Bounds on ground-state correlations in the Hubbard model on the body-centred cubic lattice at n = 1/5

Spin-½ electrons move on an infinite three-dimensional lattice. The bond vectors, in the lattice basis, are (1,0,0), (0,1,0), (0,0,1), (1,1,1). Each site has eight bonds.

  H = −Σ_bonds t T_ij + Σ_sites U d_i,

with T_ij = Σ_σ (c†_iσ c_jσ + h.c.), n_i = n_i↑ + n_i↓ and d_i = n_i↑ n_i↓. Here t = 1 and U = 4. There are n = 1/5 electrons per site, and e is the ground-state energy per site. What can be proved about ⟨d(000)⟩ and ⟨S(000)·S(001)⟩, with S_i the spin at i, and about other local means, in any ground state averaged over the translations and point symmetries of H? Sites are named by position, so 100 is the site at (1,0,0).

Bounds and proved ranges are rounded outwards (lower ends down, upper ends up), and a tiny safety margin can shift even round values. Percentages and ratios come from the printed numbers.

Averaging also over spin rotations changes none of the means bounded here. The state's expectation values (moments) have the given density, and obey four more kinds of constraint. Minimizing and maximizing a mean over all symmetric moments that do so is a semidefinite program, whose dual certifies the range.

Positivity: ⟨O†O⟩ ≥ 0 for every O on one bond, and for all linear combinations of the following. Operators are taken from windows: those of radius 0 to 2, counted in bonds, around the site 000 hold 1, 9 and 35 sites. The largest supplies c_i; b_i. That of radius 1 supplies S_i; {n_i, n_i²}; c_i c_i; c†_i c_j; c_i c_j; ñ_i c_j; S_i c_j; c†_i c_j c_j; S_i S_j; S_i c_l. Here a pair i, j is a bond; l is two bonds from i; ñ_i = n_i − 1; b_iσ = (2n_i,−σ − 1)c_iσ. Adjoints and all spin components are included. Positivity is also imposed for all O on the sites 000 001 011 111. These involve 492 moments and give e ≥ −1.147.

Energy: a ground state lies below every trial state. Uncorrelated sites, filled at random so as to minimize just the on-site terms, have energy 0. A Hartree–Fock state with no appreciable local spins and about equal densities on all sites gives e ≤ −1.017. Separate rods holding 7/12 of the bonds, in matrix-product states of bond dimension 50, give e ≤ −0.796. So the moments' energy is held below −1.017.

Stationarity: ⟨[H, O]⟩ = 0 for every number-conserving O. A search among O of low degree gave four independent equations with no new moments. An example follows. We write P_ij = c†_i↑ c†_i↓ c_j↓ c_j↑ + h.c., X_ij = Σ_σ (c†_iσ c_jσ + h.c.) n_i,−σ, Y_ij = Σ_σ (c†_iσ c_jσ + h.c.)(n_i,−σ − n_j,−σ)², S_ij = ½ c†_i σ c_j + h.c. (σ being the Pauli matrices) and R_kij = c†_k↑ c†_k↓ (c_i↓ c_j↑ + c_j↓ c_i↑) + h.c.
O = Σ_σ n_i,−σ c†_iσ c_jσ − h.c., with i = 210, j = 110, gives after merging equivalent terms
  4⟨d(110)⟩ − ⟨n(110) n(210)⟩ + 4⟨S(110)·S(210)⟩ + 2⟨P(110,210)⟩ + 2⟨Y(110,210)⟩ + 3⟨X(110,211)⟩ + 3⟨X(111,210)⟩ + ⟨X(010,210)⟩ − 1.5⟨n(210) T(110,211)⟩ + 6⟨S(210)·S(110,211)⟩ + 3⟨R(210,110,211)⟩ − 1.5⟨n(210) T(110,200)⟩ + 6⟨S(210)·S(110,200)⟩ + 3⟨R(210,110,200)⟩ − 0.5⟨n(210) T(110,310)⟩ + 2⟨S(210)·S(110,310)⟩ + ⟨R(210,110,310)⟩ = 0.
Without stationarity, the moments found at the lowest and highest ⟨d(000)⟩ make it −0.15 and 0.39.

Stability: the state is a ground state of H − μN for some chemical potential μ, so ⟨O†[H − μN, O]⟩ ≥ 0. This is imposed for linear combinations of one-site operators from the window of radius 1. Since μ is unknown, they have to conserve N. For Hermitian O it is the sum rule ⟨[O, [H, O]]⟩ ≥ 0:
  O = d(000) gives 8⟨X(000,001)⟩ ≥ 0;
  O = n(000) gives 8⟨T(000,001)⟩ ≥ 0.

The table has the proved ranges as constraints are added, and then as some are weakened again.
constraints | ⟨d(000)⟩ | ⟨S(000)·S(001)⟩ | seconds
single bonds and energy | 0.0000 to 0.0779 | −0.1309 to 0.0183 | <0.1
positivity and energy | 0.0000 to 0.0267 | −0.0244 to 0.0111 | 13
+ stationarity | 0.0000 to 0.0199 | −0.0239 to 0.0110 | 13
+ stability | 0.0000 to 0.0199 | −0.0239 to 0.0110 | 13
no energy ceiling | 0.0000 to 0.1001 | −0.0596 to 0.0501 | 10
no energy ceiling and no stability | 0.0000 to 0.1001 | −0.0596 to 0.0501 | 11
For ⟨d(000)⟩, stationarity narrows the range by 25%. With no ceiling it is 5.0 times as wide. For ⟨S(000)·S(001)⟩, stationarity narrows the range by 1.7%. With no ceiling it is 3.1 times as wide.

With all constraints, the proved ranges are these, beside uncertified values.
mean | bonds apart | proved range | best trial state
⟨d(000)⟩ | 0 | 0.0000 to 0.0199 | 0.0100
⟨T(000,001)⟩ | 1 | 0.254 to 0.293 | 0.264
⟨T(000,200)⟩ | 2 | −0.077 to 0.168 | 0.044
⟨T(001,010)⟩ | 2 | 0.082 to 0.219 | 0.113
⟨T(000,110)⟩ | 2 | 0.163 to 0.286 | 0.225
⟨S(000)·S(001)⟩ | 1 | −0.0239 to 0.0110 | −0.0065
⟨S(001)·S(010)⟩ | 2 | −0.037 to 0.031 | −0.001
⟨S(000)·S(200)⟩ | 2 | −0.096 to 0.037 | −0.0002
⟨S(000)·S(110)⟩ | 2 | −0.049 to 0.021 | −0.005
⟨n(000) n(001)⟩ | 1 | 0.001 to 0.094 | 0.031
⟨n(001) n(010)⟩ | 2 | 0.000 to 0.172 | 0.038
⟨n(000) n(200)⟩ | 2 | 0.000 to 0.185 | 0.040
⟨n(000) n(110)⟩ | 2 | 0.000 to 0.134 | 0.034
⟨P(000,001)⟩ | 1 | −0.021 to 0.034 | 0.009

The sign of the spin correlation is left open for ⟨S(000)·S(001)⟩, ⟨S(001)·S(010)⟩, ⟨S(000)·S(200)⟩ and ⟨S(000)·S(110)⟩. The energy itself is known to 13% of the 1.017 gained over the uncorrelated sites: −1.147 ≤ e ≤ −1.017.